Moment hierarchy for the spin-1/2 Heisenberg model on a planar tiling (3³; 3⁹), J = (1, 1)

Spins 1/2 sit on an infinite planar tiling with the polygons (3³; 3⁹) around its vertices. Its 2D cell has two sites (A, B), and A(1,0) is A shifted by (1,0) cells. Each cell's six bonds form two symmetry classes:
class 1, J₁ = 1: A–A(1,0), A–A(0,1), A–A(1,−1) (making a connected net)
class 2, J₂ = 1: A–B, A–B(−1,0), A–B(0,−1) (making a connected net)
H = Σ J Sᵢ·Sⱼ counts each bond once, with ħ = 1. Bound the ground-state energy per site, e.

Bounds and proved ranges are rounded outwards (lower ends down, upper ends up), and a tiny safety margin can shift even round values. Gaps and percentages come from the printed numbers.

Let c₁, c₂ be the means of ⟨S·S⟩ over each class. Then e = 1.5 c₁ + 1.5 c₂. Squares give a first bound. Their four-spin terms cancel by S×S = iS, and an unbonded pair is given its extreme S·S.
Let S be A's spin, and L₁ the sum over A(1,0), A(−1,0), A(0,1), A(0,−1), A(1,−1), A(−1,1) and L₂ the sum over B, B(−1,0), B(0,−1). For U = −4.1 S − 0.5 L₁ − 0.5 L₂ + iS×(L₁ + L₂) and V = 2 + S·(L₁ + L₂),
  0 ≤ U†·U + V² = 16.6075 + 14.3 S·L₁ + 14.3 S·L₂ + L₁² + 2L₁·L₂ + L₂².
On average S·L₁ = 6c₁, S·L₂ = 3c₂, L₁² ≤ 9 + 12c₁, L₁·L₂ ≤ 3 + 6c₂ and L₂² ≤ 3.75, so 97.8 c₁ + 54.9 c₂ ≥ −35.3575.
Let S be B's spin, and L₂ the sum over A, A(1,0), A(0,1). For U = −1.6 S − 0.5 L₂ + iS×L₂ and V = 0.8 + S·L₂,
  0 ≤ U†·U + V² = 2.56 + 4.4 S·L₂ + L₂².
On average S·L₂ = 3c₂ and L₂² = 2.25 + 6c₁, so 6c₁ + 13.2 c₂ ≥ −4.81.
Multiplying by 0.01123 and 0.06692 and adding gives e ≥ −0.71895 + R, with the remainder R = 0.00019 c₁ + 0.00013 c₂ (rounded away from zero). Since c₁ ≥ −3/4 and c₂ ≥ −3/4, R ≥ −0.00024. So e ≥ −0.7192.

Any state bounds e from above. These repeat a unit along the given cell vectors, perhaps with commuting or disjoint gates on top, so that interval arithmetic can evaluate them on the infinite lattice.
optimized unit | repeated by | e ≤
four unentangled spins | (1,0) (1,−2) | −0.25 + 10⁻⁶
four spins with 12 commuting gates exp(−iθSᶻSᶻ), one a bond, in local axes | (1,0) (1,−2) | −0.4119
one 14-site cluster | (2,−3) (1,2) | −0.4160
one 16-site cluster joined by four 4-site gates | (2,0) (2,−4) | −0.4350

The matrix ⟨P†Q⟩ over any list of operators is positive semidefinite in every state. A ground state averaged over symmetries keeps its energy, so entries can be equated under translations and 6 point operations, and many vanish or coincide by spin symmetries and time reversal. Optimizing over the remaining entries, or moments, is a semidefinite program, whose dual certificate is verified in interval arithmetic. Lists are centred on A and B, with 1 included, and reach is the sum of an operator's sites' distances from the centre, in bonds. For example, with A, A(1,0), B as sites 0 to 2, the matrix's real part, summed over components, includes
P \ Q | S₀ | S₁ | S₂ | iS₀×S₁ | iS₀×S₂
S₀ | 3/4 | c₁ | c₂ | −c₁ | −c₂
S₁ | c₁ | 3/4 | c₂ | c₁ | 0
S₂ | c₂ | c₂ | 3/4 | 0 | c₂
iS₀×S₁ | −c₁ | c₁ | 0 | 3/8 − (1/2)c₁ | (1/2)c₂
iS₀×S₂ | −c₂ | 0 | c₂ | (1/2)c₂ | 3/8 − (1/2)c₂

rung | operators added (how many at each centre) | moments | e ≥ | relative gap to −0.4350 | uncertified c₁, c₂ | seconds
1 | Sᵢ to reach 1 (10+4) | 7 | −0.7501 | 72% | −0.25, −0.25 | <0.1
2 | Sᵢ to reach 3 (64+46) | 47 | −0.7501 | 72% | −0.25, −0.25 | <0.1
3 | Sᵢ·Sⱼ on bonds to reach 4 (78+45) | 172 | −0.6125 | 41% | −0.14, −0.27 | 0.2
4 | Sᵢ×Sⱼ on bonds to reach 3 (51+24) | 313 | −0.5283 | 21% | −0.08, −0.27 | 0.4
5 | rank-2 SᵢSⱼ on bonds to reach 3 (51+24) | 313 | −0.5283 | 21% | −0.08, −0.27 | 0.5
6 | products of spins two steps apart to reach 2 (135+45) | 902 | −0.5157 | 19% | −0.07, −0.27 | 2
7 | three-spin products to reach 2 (144+12) | 1262 | −0.5047 | 16% | −0.10, −0.24 | 4
8 | Sᵢ·Sⱼ on bonds to reach 6 (171+120); products of spins two steps apart to reach 3 (342+126); three-spin products to reach 3 (324+88) | 4358 | −0.4948 | 14% | −0.10, −0.23 | 49
Rank 2 is the symmetric traceless part of the tensor product, and pairs two steps apart get all three products. Three-spin products live on connected triples, as Sᵢ(Sⱼ·Sₖ) and Sᵢ·(Sⱼ×Sₖ).

Starting from rung 7's −0.5047, each group of operators is either dropped or extended by one shell, and the extensions' gains were used to choose rung 8:
operators | e ≥ if dropped | next reach (how many) | moments | e ≥ if extended
Sᵢ | −0.5089 | 4 (109+85) | 1964 | −0.5047
Sᵢ·Sⱼ on bonds | −0.5058 | 5 (129+84) | 1538 | −0.5040
Sᵢ×Sⱼ on bonds | −0.5100 | 4 (78+45) | 1563 | −0.5044
rank-2 SᵢSⱼ on bonds | −0.5047 | 4 (78+45) | 1563 | −0.5047
products of spins two steps apart | −0.5095 | 3 (342+126) | 2630 | −0.5019
three-spin products | −0.5157 | 3 (324+88) | 2419 | −0.4977
Dropping three-spin products costs most, 0.011 or 16% of that rung's gap. Of the extensions that were run, that of three-spin products gains most, 0.007 or 10% of that rung's gap. Adding Sᵢ·Sⱼ on bonds gained 0.1376 at first, but only 0.0011 of that is lost by dropping them now.

Rung 8 raises the −0.7192 worked out above to −0.4948, with a separate certificate that isn't printed. So −0.4948 ≤ e ≤ −0.4350, which is 0.1850 to 0.2448 below the unentangled state's −0.25. Diagonalizing 20 sites with periods (4,−2) (1,2) gives an uncertified −0.4653. Minimizing and maximizing a mean under rung 7 and e ≤ −0.4350 bounds it too.
symmetry-averaged mean | rung 8, uncertified | best trial state | proved range
c₁ | −0.095 | −0.076 | −0.181 to 0.043
c₂ | −0.235 | −0.214 | −0.333 to −0.109
S·S on A–B(1,−1) (2 steps) | 0.057 | not run | −0.145 to 0.229
S·S on A–B(1,0) (2 steps) | 0.033 | not run | −0.156 to 0.139
S·S on A–B(2,−1) (3 steps) | −0.025 | not run | −0.251 to 0.230
S·S on A–B(1,1) (3 steps) | −0.043 | not run | ≥ −0.431
S·S on A–B(−2,−2) (4 steps) | 0.005 | not run | not run

At other values of J₂, rung 7 and a state with commuting gates, its repeating unit and angles chosen afresh for each row, give these bounds, beside the rung's uncertified means:
J₂ | e ≥ | e ≤ | relative gap | c₁ | c₂ | S·S on A–B(1,−1)
0.25 | −0.3174 | −0.2592 | 22% | −0.20 | −0.07 | 0.03
0.5 | −0.3550 | −0.2923 | 21% | −0.17 | −0.14 | 0.05
0.75 | −0.4212 | −0.3475 | 21% | −0.13 | −0.21 | 0.07
1.25 | −0.5997 | −0.4856 | 23% | −0.07 | −0.27 | 0.04
1.5 | −0.7043 | −0.5663 | 24% | −0.03 | −0.29 | 0.02
2 | −0.9355 | −0.7770 | 20% | 0.02 | −0.32 | −0.03